Density-matrix bounds for bromine trifluoride (BrF₃) along its umbrella motion at Br, (4e, 4o)

The model geometry is planar C2v, with these bond lengths in Å: Br–F1 1.75; Br–F2, Br–F3 1.81. Angle: F1–Br–F2 86°. The three bonds of Br make equal angles θ with a plane through it, and are tilted rigidly, at fixed azimuths, to θ = 0°, 10°, 15°, 20°, 25°, 30° and 40°. At each point H is the Coulomb Hamiltonian of 4 electrons in the 4 natural orbitals of a ¹A′ CASSCF/cc-pVDZ solution, with 29 inner orbitals (19 a′, 10 a″) kept full. This finite model is defined by its integrals in double precision, and its lower bounds say nothing about the continuum.

Orbitals at 10° (Cs labels; main atomic weights):
1 (a′): mixed; F2/F3 2p 68%, Br 4p 18%
2 (a′): σ(Br–F1); F1 2p 63%, Br 4p 18%
3 (a′): σ*(Br–F1); Br 4p 49%, F1 2p 30%
4 (a″): σ*(Br–F2, Br–F3); Br 4p 58%, F2/F3 2p 33%

E(θ) is H's lowest singlet eigenvalue, in millihartree (mEh) from −2870.446 hartree. The correlation energy will mean its depth below the restricted Hartree–Fock solution of H that is reached from Φ, the closed-shell determinant of these orbitals with most weight in that state. How do the lower bounds hold up along this path, and do MP2 or coupled cluster fall below them?

Energy bounds are rounded outwards (lower ones down, upper ones up), and MP2, CCSD and CCSD(T) energies towards E. The bounds' gaps, and the percentages that follow, come from the printed numbers, and are rounded up where marked ≤.

⟨H⟩ is linear in the one- and two-electron density matrices (the moments), so its minimum under conditions that every state obeys is a lower bound, here certified in interval arithmetic. The minimizing moments are called the optimum. With annihilators a, occupations n = a†a and their total N, ⟨B†B⟩ ≥ 0 for any linear combination B of monomials aa (D), a†a† (Q) or a†a (G). For aaa (T1) or a†aa (T2), the three-electron terms cancel in ⟨B†B + BB†⟩ ≥ 0. The moments are spin-invariant, and obey the sum rules ⟨X(N − 4)⟩ = ⟨XS_z⟩ = 0 for X = 1 or a†a.

Full CI gives the trial state Ψ (¹A′), which is numerically exact, so the gaps below are the lower bounds' own slack.
θ | natural occupations | weight of Φ | correlation energy | E ≤
0° | 1.95 1.94 0.06 0.05 | 0.95 | 59.8 | −71.232
10° | 1.95 1.94 0.06 0.05 | 0.95 | 59.7 | −59.837
15° | 1.95 1.94 0.06 0.05 | 0.95 | 59.5 | −46.811
20° | 1.95 1.94 0.06 0.05 | 0.95 | 59.1 | −30.081
25° | 1.96 1.93 0.06 0.05 | 0.95 | 58.7 | −9.418
30° | 1.96 1.93 0.06 0.06 | 0.94 | 58.5 | 17.653
40° | 1.96 1.90 0.08 0.05 | 0.93 | 61.5 | 119.962

Lower bounds, with each gap as a share of the correlation energy:
θ | DQ | DQG | DQG+T1 | DQG+T1+T2
0° | −86.59 (26%) | −71.405 (0.29%) | −71.276 (0.074%) | −71.233 (≤ 0.0017%)
10° | −75.10 (26%) | −60.036 (0.33%) | −59.881 (0.074%) | −59.838 (≤ 0.0017%)
15° | −61.88 (25%) | −47.046 (0.39%) | −46.852 (0.069%) | −46.812 (≤ 0.0017%)
20° | −44.82 (25%) | −30.371 (0.49%) | −30.115 (0.058%) | −30.082 (≤ 0.0017%)
25° | −23.73 (24%) | −9.789 (0.63%) | −9.445 (0.046%) | −9.419 (≤ 0.0018%)
30° | 3.79 (24%) | 17.170 (0.83%) | 17.631 (0.038%) | 17.652 (≤ 0.0018%)
40° | 106.86 (21%) | 119.101 (1.4%) | 119.935 (0.044%) | 119.961 (≤ 0.0017%)
mean seconds | 0.01 | 0.02 | 0.03 | 0.07

Next is the DQG optimum, uncertified. An eigenvalue is the least value of a condition's mean square over B with coefficients of norm 1 (– if above −10⁻⁵).
θ | DQG gap | largest difference from Ψ's occupations | T1 eigenvalue | T2 eigenvalue | gap closed by T1
0° | 0.173 | 0.0004 | −0.00029 | −0.00059 | 75%
10° | 0.199 | 0.0004 | −0.00032 | −0.00064 | 78%
15° | 0.235 | 0.0005 | −0.00040 | −0.00076 | 83%
20° | 0.290 | 0.0007 | −0.00051 | −0.00092 | 88%
25° | 0.371 | 0.0009 | −0.00068 | −0.0012 | 93%
30° | 0.483 | 0.0013 | −0.00088 | −0.0016 | 95%
40° | 0.861 | 0.0027 | −0.0017 | −0.0035 | 97%

At 10°, Ψ has the leading weights |2200⟩ 0.948, |2020⟩ 0.023, |0202⟩ 0.017 (digits are occupations of that point's natural orbitals, in order). The DQG optimum violates T2, for example on orbitals 1 [mixed], 2 [σ(Br–F1)] and 3 [σ*(Br–F1)]. Take B₁ = a†₂↓a₃↓a₂↑ and B₂ = a†₁↓a₃↓a₂↑ (braces are anticommutators).
rounded mean of | Ψ | DQG
{B₁†, B₁} = n₂↑(1−n₂↓)n₃↓ + (1−n₂↑)n₂↓(1−n₃↓) = n₂↓ − n₂↑n₂↓ + n₂↑n₃↓ − n₂↓n₃↓ | 0.00495 | 0.00476
{B₂†, B₂} = (1−n₁↓)n₂↑n₃↓ + n₁↓(1−n₂↑)(1−n₃↓) | 0.00101 | 0.00115
{B₁†, B₂} = −[n₂↑n₃↓ − (1−n₂↑)(1−n₃↓)]a†₁↓a₂↓ = (1 − n₂↑ − n₃↓)a†₁↓a₂↓ | 0.00220 | 0.00264
In the last column the cross term's size exceeds the Cauchy–Schwarz limit √(0.00476×0.00115) = 0.00234. For B = B₁ − 2B₂, ⟨B†B + BB†⟩ = 0.00476 + 4×0.00115 − 4×0.00264 = −0.00120, against 0.00019 in Ψ. Alone, this 2×2 block gives E ≥ −60.007, closing 15% of the gap.

That optimum also violates T1, for example on orbitals 1 [mixed], 2 [σ(Br–F1)] and 4 [σ*(Br–F2, Br–F3)]. Take B₁ = a₄↑a₂↓a₂↑ and B₂ = a₄↑a₁↓a₁↑.
rounded mean of | Ψ | DQG
{B₁†, B₁} = n₂↑n₂↓n₄↑ + (1−n₂↑)(1−n₂↓)(1−n₄↑) = 1 − n₂↑ − n₂↓ − n₄↑ + n₂↑n₂↓ + n₂↑n₄↑ + n₂↓n₄↑ | 0.04004 | 0.04127
{B₂†, B₂} = n₁↑n₁↓n₄↑ + (1−n₁↑)(1−n₁↓)(1−n₄↑) | 0.00098 | 0.00114
{B₁†, B₂} = [n₄↑ + (1−n₄↑)]a†₂↑a†₂↓a₁↓a₁↑ = a†₂↑a†₂↓a₁↓a₁↑ | 0.00625 | 0.00757
In the last column the cross term's size exceeds the Cauchy–Schwarz limit √(0.04127×0.00114) = 0.00686. For B = B₁ − 5B₂, ⟨B†B + BB†⟩ = 0.04127 + 25×0.00114 − 10×0.00757 = −0.00593, against 0.00204 in Ψ. Alone, this 2×2 block gives E ≥ −60.021, closing 7.5% of the gap.

At 40°, where the DQG gap is largest in mEh, Ψ has the leading weights |2200⟩ 0.932, |2020⟩ 0.032, |0202⟩ 0.011. The DQG optimum violates T1, for example on orbitals 2 [nonbonding], 3 [σ*(Br–F2, Br–F3)] and 4 [σ*(Br–F1)]. Take B₁ = a₄↓a₄↑a₃↑ and B₂ = a₃↑a₂↓a₂↑.
rounded mean of | Ψ | DQG
{B₁†, B₁} = n₃↑n₄↑n₄↓ + (1−n₃↑)(1−n₄↑)(1−n₄↓) = 1 − n₃↑ − n₄↑ − n₄↓ + n₃↑n₄↑ + n₃↑n₄↓ + n₄↑n₄↓ | 0.9325 | 0.9326
{B₂†, B₂} = n₂↑n₂↓n₃↑ + (1−n₂↑)(1−n₂↓)(1−n₃↑) | 0.0056 | 0.0056
{B₁†, B₂} = [n₃↑ + (1−n₃↑)]a†₄↑a†₄↓a₂↓a₂↑ = a†₄↑a†₄↓a₂↓a₂↑ | −0.0705 | −0.0793
In the last column the cross term's size exceeds the Cauchy–Schwarz limit √(0.9326×0.0056) = 0.0723. For B = B₁ + 10B₂, ⟨B†B + BB†⟩ = 0.9326 + 100×0.0056 − 20×0.0793 = −0.0934, against 0.0825 in Ψ. Alone, this 2×2 block gives E ≥ 119.154, closing 6.2% of the gap.

MP2, CCSD (iterated from the CISD amplitudes) and CCSD(T) are floating-point values for the same H, on the restricted Hartree–Fock solution that Φ relaxes to. A value below a lower bound is marked with the first rung that shows it. A ? means that the printed bounds do not decide. Unmarked values lie above E.
θ | HOMO–LUMO gap (hartree) | MP2 | CCSD | CCSD(T)
0° | 0.76 | −49.8 | −71.177 | −71.244 < DQG+T1+T2
10° | 0.76 | −38.3 | −59.758 | −59.844 < DQG+T1+T2
15° | 0.75 | −25.2 | −46.700 | −46.811 ?
20° | 0.72 | −8.4 | −29.919 | −30.067
25° | 0.69 | 12.3 | −9.19 | −9.384
30° | 0.65 | 39.6 | 17.98 | 17.715
40° | 0.55 | 144.3 | 120.68 | 120.133
CCSD(T) is below this H's exact energy at 0° and 10°, at 0° by at least −71.233 − (−71.244) = 0.011 mEh (0.018% of the correlation energy).

One point's lower bound and another's upper bound enclose E(40°) − E(0°), which the trial energies put at 191.194.
conditions | at least | at most | width over that
DQG | 119.101 − (−71.232) = 190.333 | 119.962 − (−71.405) = 191.367 | 0.54%
DQG+T1 | 119.935 − (−71.232) = 191.167 | 119.962 − (−71.276) = 191.238 | 0.037%
DQG+T1+T2 | 119.961 − (−71.232) = 191.193 | 119.962 − (−71.233) = 191.195 | 0.0010%
DQG proves that 0° is the lowest of these points in this orbital space, whereas DQ cannot rule out 10°.